Ground-state bootstrap of two coupled Kerr oscillators and one linear mode with one- and two-photon driving

Bosonic modes a, b and c have, with no cut-off on the number of quanta,
  H = a†²a² − a†a + 0.5(a†² + a²) + b†²b² − b†b + 0.5(b†² + b²) + c†c + (c† + c) − 0.5(a†b†a + a†ab) − 0.5(b†c†b + b†bc) − 0.5(a†c†a + a†ac).
Bound its lowest eigenvalue E₀ on both sides.

Bounds, including derived ones, are rounded outwards (lower ones down, upper ones up). Widths and growth factors come from the printed numbers.

Means are taken in a ground state, averaged over a → −a and complex conjugation, so they are real. The equations of motion are
  [a, H] = 2a†a² − 0.5b†a − 0.5ab − 0.5c†a − 0.5ac + a† − a
  [b, H] = 2b†b² − 0.5a†a − 0.5c†b − 0.5bc + b† − b
  [c, H] = −0.5a†a − 0.5b†b + c + 1
Stationarity, ⟨[O, H]⟩ = 0, gives
  O = b: 2⟨b†b²⟩ − 0.5⟨a†a⟩ − 0.5⟨bc⟩ − 0.5⟨c†b⟩ = 0
  O = c: −0.5⟨a†a⟩ − 0.5⟨b†b⟩ + ⟨c⟩ + 1 = 0
  O = a²: 4⟨a†a³⟩ − ⟨a²b⟩ − ⟨b†a²⟩ − ⟨a²c⟩ − ⟨c†a²⟩ + 2⟨a†a⟩ + 1 = 0
  O = b²: 4⟨b†b³⟩ − ⟨a†ab⟩ − ⟨b²c⟩ − ⟨c†b²⟩ + 2⟨b†b⟩ + 1 = 0
  O = c²: −⟨a†ac⟩ − ⟨b†bc⟩ + 2⟨c²⟩ + 2⟨c⟩ = 0
No operator lowers the ground energy, so ⟨O†[H, O]⟩ ≥ 0:
  O = a: −2⟨a†²a²⟩ + ⟨a†ab⟩ + ⟨a†ac⟩ − ⟨a²⟩ + ⟨a†a⟩ ≥ 0
  O = a†: 2⟨a†²a²⟩ − ⟨a†ab⟩ − ⟨a†ac⟩ + ⟨a²⟩ + 3⟨a†a⟩ − ⟨b⟩ − ⟨c⟩ − 1 ≥ 0
  O = b: −2⟨b†²b²⟩ + 0.5⟨a†ab⟩ + ⟨b†bc⟩ − ⟨b²⟩ + ⟨b†b⟩ ≥ 0
  O = b†: 2⟨b†²b²⟩ − 0.5⟨a†ab⟩ − ⟨b†bc⟩ + ⟨b²⟩ + 3⟨b†b⟩ − ⟨c⟩ − 1 ≥ 0
  O = a†a: −2⟨a²⟩ ≥ 0
  O = a†b: 2⟨a†²b†a²b⟩ − 2⟨a†b†²ab²⟩ + 0.5⟨a†²a²b⟩ − ⟨a†b†ab²⟩ + ⟨b†a²b⟩ − ⟨a†ab²⟩ + 4⟨a†b†ab⟩ − 2⟨b†²b²⟩ + ⟨a†ab⟩ − ⟨b†b²⟩ − ⟨b²⟩ ≥ 0

For a short certificate, H equals −5 + v†Gv, where the positive pivots of G's Gaussian elimination show that it is a sum of squares:
  v = (b², a², c, b†b, a†a, b, b†, 1), G = [0.241, 0, 0, 0, 0, −0.253, 0, 0.381; 0, 0.245, 0, 0, 0, 0, 0, 0.5; 0, 0, 1, −0.5, −0.5, 0, 0, 1; 0, 0, −0.5, 0.759, 0, 0.1938, 0.0592, −1.16; 0, 0, −0.5, 0, 0.755, −0.31, −0.19, −0.8775; −0.253, 0, 0, 0.1938, −0.31, 0.4785, 0.119, −0.27; 0, 0, 0, 0.0592, −0.19, 0.119, 0.0825, 0.2108; 0.381, 0.5, 1, −1.16, −0.8775, −0.27, 0.2108, 4.9175], pivots ≈ 0.24, 0.25, 1.0, 0.51, 0.38, 0.018, 0.0059, 0.14
So E₀ ≥ −5.

By themselves, squares O†O with O above weight 2 add nothing, since their leading terms can't cancel. They count in the rows that impose both ⟨O†O⟩ ≥ 0 and ⟨O†[H, O]⟩ ≥ 0. The weights are 1 for a and b and 2 for c. The table has the least and greatest ⟨H⟩ that the constraints allow, for all O up to a weight, from exactly checked semidefinite duals. The width between them is relative to 1.36, the best upper bound's gain over the best coherent state, whose energy is about −2.154.

constraints | free moments | lower | upper | width | seconds
squares only | 32 | −3.88 | none | — | 0.05
both, weight 2 | 39 | −3.83 | −1.38 | 1.8 | 0.1
both, weight 3 | 137 | −3.75 | −1.46 | 1.7 | 10
both, weight 4 | 341 | −3.5201 | −3.22 | 0.22 | 58

A trial state with 18 oscillator states a mode gives E₀ ≤ −3.5177. With constraints left out at weight 3, each bound's distance from the opposite end of the best interval, [−3.5201, −3.5177], grows by the factor in brackets:

restriction | lower | upper
O above weight 2 only annihilates | −3.83 (×1.3) | −1.38 (×1.0)
O above weight 2 has at most one creation operator | −3.83 (×1.3) | −1.38 (×1.0)
no O above weight 2 mixes modes | −3.83 (×1.3) | −1.38 (×1.0)
⟨O†[H, O]⟩ ≥ 0 only to weight 2, stationarity kept | −3.83 (×1.3) | −1.38 (×1.0)
⟨O†O⟩ only to weight 2 | −3.83 (×1.3) | −1.43 (×1.0)

With ⟨H⟩ at most the trial state's energy, the constraints bound other means, beside uncertified values.

mean of | certified at weight 3 | an optimum with squares only
a†a | [1.4, 2.6] | 2.13
b†b | [1.31, 1.99] | 1.80
c†c | [0.2, 1.6] | 1.06
a†²a² | [1.4, 4.7] | 3.27
a†² + a² | [−3.6, −2.0] | −3.08
a†b†ab | [2.1, 4.8] | 3.89

The best coherent state, rounded to a = 1.1i, b = 0.3 + i and c = 0.2, gives E₀ ≤ −2.150. On the Fock states |2, 1, 0⟩, |2, 1, 1⟩, |2, 2, 0⟩, |2, 2, 1⟩, |2, 2, 2⟩,
  H = [−1, −0.5, −√2, 0, 0; −0.5, 0, 0, −√2, 0; −√2, 0, 0, −1, 0; 0, −√2, −1, 1, −√2; 0, 0, 0, −√2, 2],
and the vector (1, 0.52, 0.81, 0.52, 0.17) gives E₀ ≤ −2.3. The ratio ⟨a†²a²⟩/⟨a†a⟩² is in [0.2, 2.4], which doesn't decide between bunching and antibunching.